Exactly solvable pieces for the SU(4) Heisenberg model on the J₁–J₂ body-centred cubic lattice, J = (1, 1)

SU(4) spins, each with four colours, sit on the infinite J₁–J₂ body-centred cubic lattice. Its 3D cell has one site (A), and A(1,0,0) is A shifted by (1,0,0) cells. Each cell's seven bonds form two symmetry classes:
class 1, J₁ = 1: A–A(1,0,0), A–A(0,1,0), A–A(0,0,1), A–A(1,1,1) (first neighbours, making a connected net)
class 2, J₂ = 1: A–A(1,1,0), A–A(1,0,1), A–A(0,1,1) (second neighbours, making separate nets)
H = Σ J Pᵢⱼ counts each bond once, and Pᵢⱼ swaps two sites' colours. Bound the ground-state energy per site, e.

Decimal bounds are rounded outwards (lower ones down, upper ones up). Gaps and percentages come from the printed numbers.

Let pₖ be the mean of ⟨P⟩ over class k. The classes have 4 and 3 bonds per site, so e = 4p₁ + 3p₂. An operator inequality on a small piece, averaged over its symmetry copies, constrains p₁ and p₂ in any state. Minimizing e under such constraints gives a lower bound. A piece's sites are numbered as listed. The sum C of all swaps within a set equals Σ (column − row) over the boxes of its Young diagram, which has at most four rows, and subsets' diagrams combine by the Littlewood–Richardson rule. Diagrams are given by row lengths, in the order of the C terms.

Single bonds allow −1 ≤ p₁, p₂ ≤ 1, so e ≥ −7, with the optimum p = (−1, −1).

Stars.
(a) On the 14-arm star {A, A(1,0,0), A(−1,0,0), A(0,1,0), A(0,−1,0), A(0,0,1), A(0,0,−1), A(1,1,0), A(−1,−1,0), A(1,0,1), A(−1,0,−1), A(0,1,1), A(0,−1,−1), A(1,1,1), A(−1,−1,−1)}, the sum of the 14 swaps = C(1…15) − C(2…15) has minimum −3, at [5,5,4,1] [5,5,4] (C = 10, 13), [6,4,4,1] [6,4,4] (C = 12, 15), [6,5,3,1] [6,5,3] (C = 14, 17) and others, and next −2. Its eight class-1 and six class-2 bonds give 8p₁ + 6p₂ ≥ −3, which the last optimum's −14 violates.
By (a), e = (1/2)(8p₁ + 6p₂) ≥ −3/2, now at p = (−3/8, 0).

Simplices gain nothing, as p = (−3/8, 0) still satisfies the one inequality kept for these pieces: 2p₁ + p₂ ≥ −3, from equal weights on the triangle {A, A(1,0,0), A(0,0,−1)}.

Complete multipartite pieces.
(b) On the complete bipartite graph of 2 + 4 sites {A, A(1,1,0), A(1,0,0), A(0,1,0), A(0,0,−1), A(1,1,1)}, P₁₃+P₁₄+P₁₅+P₁₆+P₂₃+P₂₄+P₂₅+P₂₆ = C(1…6) − C(3…6) − C(1,2) has minimum −4, at [2,2,1,1] [2,2] [1,1] (C = −5, 0, −1), [3,1³] [3,1] [1,1] (C = −3, 2, −1), [2,2,1,1] [2,1,1] [2] (C = −5, −2, 1) and others, and next −3. Its eight bonds of class 1 give 8p₁ ≥ −4, which the last optimum's −3 satisfies.
They gain nothing, as p = (−3/8, 0) still satisfies all 9 inequalities kept for these pieces. The others aren't listed here.

Pieces with weighted inner bonds.
(c) On the octahedron {A, A(1,−1,0), A(1,0,0), A(0,−1,0), A(1,0,1), A(0,−1,−1)}, 3(P₃₅+P₃₆+P₄₅+P₄₆) + P₁₃+P₁₄+P₁₅+P₁₆+P₂₃+P₂₄+P₂₅+P₂₆ = C(1…6) + 2C(3…6) − 3C(5,6) − 3C(3,4) − C(1,2) has minimum −10, at [2,2,1,1] [1⁴] [1,1] [1,1] [1,1] (C = −5, −6, −1, −1, −1), [2,2,1,1] [2,2] [2] [2] [1,1] (C = −5, 0, 1, 1, −1), [3,1³] [1⁴] [1,1] [1,1] [2] (C = −3, −6, −1, −1, 1) and others, and next −8. Its eight class-1 and four class-2 bonds, counted with their weights, give 16p₁ + 4p₂ ≥ −10, which the last optimum's −6 satisfies.
They gain nothing, as p = (−3/8, 0) still satisfies all 58 inequalities kept for these pieces. The others aren't listed here.

Trial states give upper bounds.
A group of n sites, antisymmetrized in n colours, has P = −1 inside. Between groups of n and m sites with s colours in common, ⟨P⟩ = s/(nm).
Colour {A} with 1 and {A(−1,0,0), A(0,0,1), A(−1,−1,0)} with 2,3,4, and repeat by (1,1,2), (1,−1,0) and (0,1,−1). Then p₁ = (2 × (−1) + 8 × 0 + 6 × 1/3)/16 = 0 and p₂ = (−1 + 6 × 0 + 5 × 1/3)/12 = 1/18, so e ≤ 1/6 < 0.1667.
Colour {A, A(0,−1,0), A(0,0,1), A(−1,−1,0)} with 1,2,3,4, and repeat by (1,2,1), (1,0,1) and (1,0,−1). Then p₁ = (4 × (−1) + 12 × 1/4)/16 = −1/16 and p₂ = (2 × (−1) + 10 × 1/4)/12 = 1/24, so e ≤ −1/8 = −0.125.
Random colours have e = 7/4, and the second state gains 15/8 on that.

Each row keeps the pieces above it, except in the last column. Gaps run from the exact fractions above to the −1/8 of the second state, relative to that gain.
pieces added | inequalities kept for these pieces (the strongest for each left side) | e ≥ | gap | e ≥ from these and single bonds
single bonds | 4 | −7.0000 | 367% | −7.0000
stars | 6 | −1.5000 | 73% | −1.5000
simplices | 1 | −1.5000 | 73% | −7.0000
complete multipartite pieces | 9 | −1.5000 | 73% | −2.7500
pieces with weighted inner bonds | 58 | −1.5000 | 73% | −3.5000
The last column also rests on:
  7p₁ + 6p₂ ≥ −5, from equal weights on the complete multipartite graph of 1 + 1 + 6 sites {A, A(1,0,0), A(0,−1,0), A(0,0,−1), A(1,1,0), A(1,0,1), A(0,−1,−1), A(1,1,1)}
  8p₁ + 12p₂ ≥ −10, from weights 3 (3–5, 3–6, 4–5, 4–6) and 1 (1–3, 1–4, 1–5, 1–6, 2–3, 2–4, 2–5, 2–6) on the octahedron {A, A(1,1,0), A(1,0,0), A(0,1,0), A(0,0,−1), A(1,1,1)}
  for complete multipartite pieces, e = (1/16)(8p₁) + (1/2)(7p₁ + 6p₂) ≥ −1/4 − 5/2 = −11/4
  for pieces with weighted inner bonds, e = (3/20)(16p₁ + 4p₂) + (1/5)(8p₁ + 12p₂) ≥ −3/2 − 2 = −7/2
Of the inequalities kept in all rows together, 68 aren't printed above, as no bound in the table needs them.

So −1.5000 ≤ e ≤ −0.1250. With e ≤ −1/8, single bonds and the lettered inequalities force −0.500 ≤ p₁ ≤ 0.719; p₂ ≤ 0.625.

Varying J₂ alone also uses:
  6p₂ ≥ −3, from equal weights on the six-arm star {A, A(1,1,0), A(−1,−1,0), A(1,0,1), A(−1,0,−1), A(0,1,1), A(0,−1,−1)}
  8p₁ ≥ −3, from equal weights on the eight-arm star {A, A(1,0,0), A(−1,0,0), A(0,1,0), A(0,−1,0), A(0,0,1), A(0,0,−1), A(1,1,1), A(−1,−1,−1)}
The bound is then a broken line:
J₂ | optimal p | e ≥
0 to 1 | (−3/8, 0) | −3/2
1 to 2 | (0, −1/2) | −(3/2)J₂